Weighted clusters for the SU(4) Heisenberg model on the frustrated bilayer Lieb lattice, J = (1, 1, 1, 1)

SU(4) spins, each with four colours, sit on the infinite frustrated bilayer Lieb lattice. Its 2D cell has six sites (A1, A2, B1 to B4), and B1(0,−1) is B1 shifted by (0,−1) cells. Each cell's 19 bonds form four symmetry classes:
class 1, J₁ = 1: A1–B1, A1–B1(0,−1), A1–B4, A1–B4(−1,0), A2–B2, A2–B2(0,−1), A2–B3, A2–B3(−1,0) (in a layer, making separate nets)
class 2, J₂ = 1: A1–A2 (rungs, making dimers)
class 3, J₃ = 1: B1–B2, B3–B4 (rungs, making dimers)
class 4, J₄ = 1: A1–B2, A1–B2(0,−1), A1–B3, A1–B3(−1,0), A2–B1, A2–B1(0,−1), A2–B4, A2–B4(−1,0) (diagonals between the layers, making separate nets)
H = Σ J Pᵢⱼ counts each bond once. Pᵢⱼ swaps two sites' colours. Bound the ground-state energy per site, e.

Bounds are rounded outwards (lower ones down, upper ones up), and a tiny safety margin can shift even round values. Gaps and percentages come from the printed numbers.

Let p₁, p₂, p₃, p₄ be the means of ⟨P⟩ over each class. Then e = (4/3)p₁ + (1/6)p₂ + (1/3)p₃ + (4/3)p₄. The contents of Young diagrams with at most four rows show p₃ ≥ −1 on a bond, 4p₁ + 4p₄ ≥ −3 on an eight-arm star and 4p₁ + p₂ + 4p₄ ≥ −3 on a nine-arm star. Multiplying by 1/3, 1/6 and 1/6 and summing gives e ≥ −1.3334.

Any state bounds e from above. These repeat a unit along the given cell vectors, perhaps with commuting or disjoint gates on top, so that interval arithmetic can evaluate them on the infinite lattice.
optimized unit | repeated by | e ≤
six unentangled spins | (1,0) (0,1) | 10⁻⁶
three 8-site clusters | (2,0) (1,−2) | −0.9044
three 8-site clusters joined by eight 2-site gates | (2,0) (1,−2) | −0.9319

For Anderson's cluster bound, spread one cell's total couplings, 8 for p₁, 1 for p₂, 2 for p₃ and 8 for p₄, over the matching terms in a cluster, to make an operator W. Averaged over its symmetry copies, ⟨W⟩ = 6e in the ground state, so e ≥ λ/6 for its lowest eigenvalue λ. The weights can be tuned, and other terms added with weights that cancel over equivalent places, since neither changes that average. These are four of 26 clusters tried with tuned weights, each the best trade-off of bound and simplicity in its size range, except III, picked as a weaker contrast:
I, a tetrahedron with two of its eight neighbours: A1, A2, B1, B2, B1(0,−1), B2(0,−1)
II, a triangle with five of its nine neighbours: A1, A2, B2, B1(0,−1), B3, B3(−1,0), B4, B4(−1,0)
III, B1 with its five neighbours and two further sites: B1, B2, A1, A1(0,1), A2, A2(0,1), B1(0,1), B1(0,−1)
IV, a class-2 bond with its eight neighbours: A1, A2, B1, B2, B3, B4, B1(0,−1), B2(0,−1), B3(−1,0), B4(−1,0)

The table has certified lower bounds on e, with the number of free weights in brackets. The gap is from a row's best bound to the best trial state's energy, relative to 1.7236, that state's depth below the infinite-temperature energy 19/24.
cluster | sites | bonds by class | equal weights | tuned weights | added pair terms | added three-site terms | gap | seconds
I | 6 | 4+1+2+4 | −1.8334 | none free | none free | none free | 52% | <0.1
II | 8 | 6+1+2+6 | −1.5001 | −1.5001 (2) | −1.5001 (3) | −1.5001 (7) | 33% | 0.3
III | 8 | 6+2+1+6 | −1.9719 | −1.8334 (4) | −1.8334 (5) | −1.8334 (13) | 52% | 0.4
IV | 10 | 8+1+4+8 | −1.1667 | none free | none free | not run | 14% | 0.7

Number the sites of IV from 1 to 10. Equal weights put 1 for p₁ on 1–3, 1–6, 1–7, 1–10, 2–4, 2–5, 2–8, 2–9; 1 for p₂ on 1–2; 0.5 for p₃ on 3–4, 5–6, 7–8, 9–10; 1 for p₄ on 1–4, 1–5, 1–8, 1–9, 2–3, 2–6, 2–7, 2–10. For the Young diagrams [3,3,2,2], [4,2,2,2], [4,4,1,1], [4,3,2,1], [5,3,1,1], W's lowest levels are −7.0000, −7.0000, −7.0000, −6.0000, −6.0000, and no other sector goes below the least of them. Interval Cholesky factorization proves W ≥ −7.0001, so e ≥ −1.1667.

So −1.1667 ≤ e ≤ −0.9319, which is 0.9319 to 1.1667 below the unentangled state's 0.
uncertified mean | optimum of cluster IV | best trial state | difference × coefficient in e
p₁ | −0.3542 | −0.1656 | 0.2515
p₂ | 0.6667 | −0.9616 | −0.2714
p₃ | −1.0000 | −0.9808 | 0.0064
p₄ | −0.3542 | −0.1680 | 0.2483
The last column adds up to 0.2348, which is cluster IV's gap.

Retuning cluster II, without added terms, at other values of J₄ gives these bounds, beside its uncertified means:
J₄ | e ≥ | p₁ | p₂ | p₃ | p₄
0.25 | −1.2484 | −0.89 | 0.18 | −0.43 | 0.17
0.5 | −1.2513 | −0.72 | 0.62 | −0.83 | −0.17
0.75 | −1.3495 | −0.59 | 0.95 | −0.98 | −0.39
1.25 | −1.6790 | −0.42 | 0.97 | −0.99 | −0.57
1.5 | −1.8799 | −0.33 | 0.91 | −0.95 | −0.64
2 | −2.3642 | −0.04 | 0.64 | −0.54 | −0.84
Used as a trial state at another J₄, the original ground state has energy e + ((4/3)p₄)(J₄ − 1), which can't be below that row's bound. Since e ≤ −0.9319, J₄ = 0.25 gives p₄ ≤ (−1.2484 + 0.9319)/(−1) ≤ 0.317.